Torsional levels of thiazole-2-carbaldehyde

Let φ be the S–C–C–O dihedral angle of thiazole-2-carbaldehyde (SMILES O=Cc1nccs1). In cm⁻¹, on 2π-periodic functions,

H = −(d/dφ)F(d/dφ) + V, F = 1.85 − 0.06 cos φ + 0.14 cos 2φ,
V = 2208 − 730 cos φ − 1451 cos 2φ − 27 cos 3φ.

V was fitted to MP2/def2-TZVP energies along a relaxed scan (rms error 4 cm⁻¹), and F to the inverse reduced moment of inertia; the rounded numbers define H. Let E₀ < E₁ < … be the levels whose states are even in φ. Bound the ground level E₀ and the spacings above it, and find what they prove about the shape of thiazole-2-carbaldehyde. All claims are about this model, not about experiment.

Bounds, including derived ones, the tabulated min U and any figure marked "at least", are rounded outwards (lower ones down, upper ones up). Percentages come from the printed numbers.

Between 0° and 180°, V peaks at 96° (3695.4). The well at 0° has V = 0.000 and V″ = 6777.00, so its harmonic quantum is √(2·1.93000·6777.00) = 161.738 and its harmonic ground level 80.869. The well at 180° has V = 1514.000 and V″ = 4831.00, so its harmonic quantum is √(2·2.05000·4831.00) = 140.738 and its harmonic ground level 1584.369.

For any S(φ), Barta's inequality with exp S gives E₀ ≥ min U, where U = V − (FS′)′ − FS′². A cosine series S makes U a polynomial in cos φ, whose minimum is checked by Sturm's theorem.

S = 41.53 cos φ gives U ≈ 672.981 − 630.205 cos φ + 21.162 cos 2φ − 44.150 cos 3φ + 60.366 cos 4φ, with the minimum 80.084 at 6°.

S = 45.637 cos φ − 1.021 cos 2φ gives a U with the minima 80.1780 at 6° and 80.2873 at 104°.

S = 45.3354777 cos φ − 0.6270054 cos 2φ − 0.1403756 cos 3φ gives a U with the minima 80.218666 at 0°, 80.218667 at 11° and 80.218674 at 79°.

cosines in S | best min U found | distance to the upper bound 80.218791, relative to the zero-point energy 80.2 | time
1 | 80.08 | 0.17% | 70 ms
2 | 80.178 | 0.051% | 100 ms
3 | 80.21866 | 0.00016% | 200 ms

Excited levels need another argument. Keep cos mφ for m ≤ M. Within the omitted waves H ≥ 1.7m², and only the first 3 of them couple back, so a finite matrix bounds every level from below. That floor passes E₆ only from m ≈ √(1584/1.7) = 30.5. The upper ends are Ritz values, and the results after this table use M = 48. Rows that would repeat the one above are left out.

M | E₀ | E₆ | time
8 | [−340, 116] | [287, 3048] | 6 ms
16 | [15, 81] | [749, 1978] | 10 ms
24 | [80.21829, 80.21898] | [1239, 1757] | 20 ms
32 | [80.218790, 80.218791] | [1583.599114, 1583.599115] | 30 ms

In this table Barta's bound with 3 cosines is passed at M = 32. The lowest harmonic level, 80.869, is too high by at least 0.65.

With E₁ in [397.3207, 397.3208], the spacing E₁ − E₀ is 317.10 to 317.11. The same truncation works in the other sector, where the bounds are subtracted before rounding. Among sin mφ, the lowest level is 159.62 to 159.63 above E₀. E₀ is about 3615.2 below the lowest peak, at 96°.

Which levels belong to the well at 180°? A Ritz vector's residual, over the certified distance to the neighbouring levels, bounds the error in any probability (Davis–Kahan), here by 0.0003. The weights from 96° to 180°, with its symmetric images, are:

level | energy | weight
E₀ | [80.218790, 80.218791] | ≤ 0.001
E₁ | [397.3207, 397.3208] | ≤ 0.001
E₂ | [705.7625, 705.7626] | ≤ 0.001
E₃ | [1005.3429, 1005.3430] | ≤ 0.001
E₄ | [1295.8287, 1295.8288] | ≤ 0.001
E₅ | [1576.9469, 1576.9470] | ≤ 0.001
E₆ | [1583.599114, 1583.599115] | ≥ 0.999

So E₆ is the first of these levels to lie mostly in that range, and it is below the well's rim, 3695.4. That conformer of thiazole-2-carbaldehyde is 1503.3 to 1503.4 cm⁻¹ above the ground level. Against the well at 0°, the minima alone would say 1514.00, and the harmonic levels 1503.50.

Gaps and ratios use the printed bounds unless stated. Intermediate decimals and uncertified values are each rounded from full precision.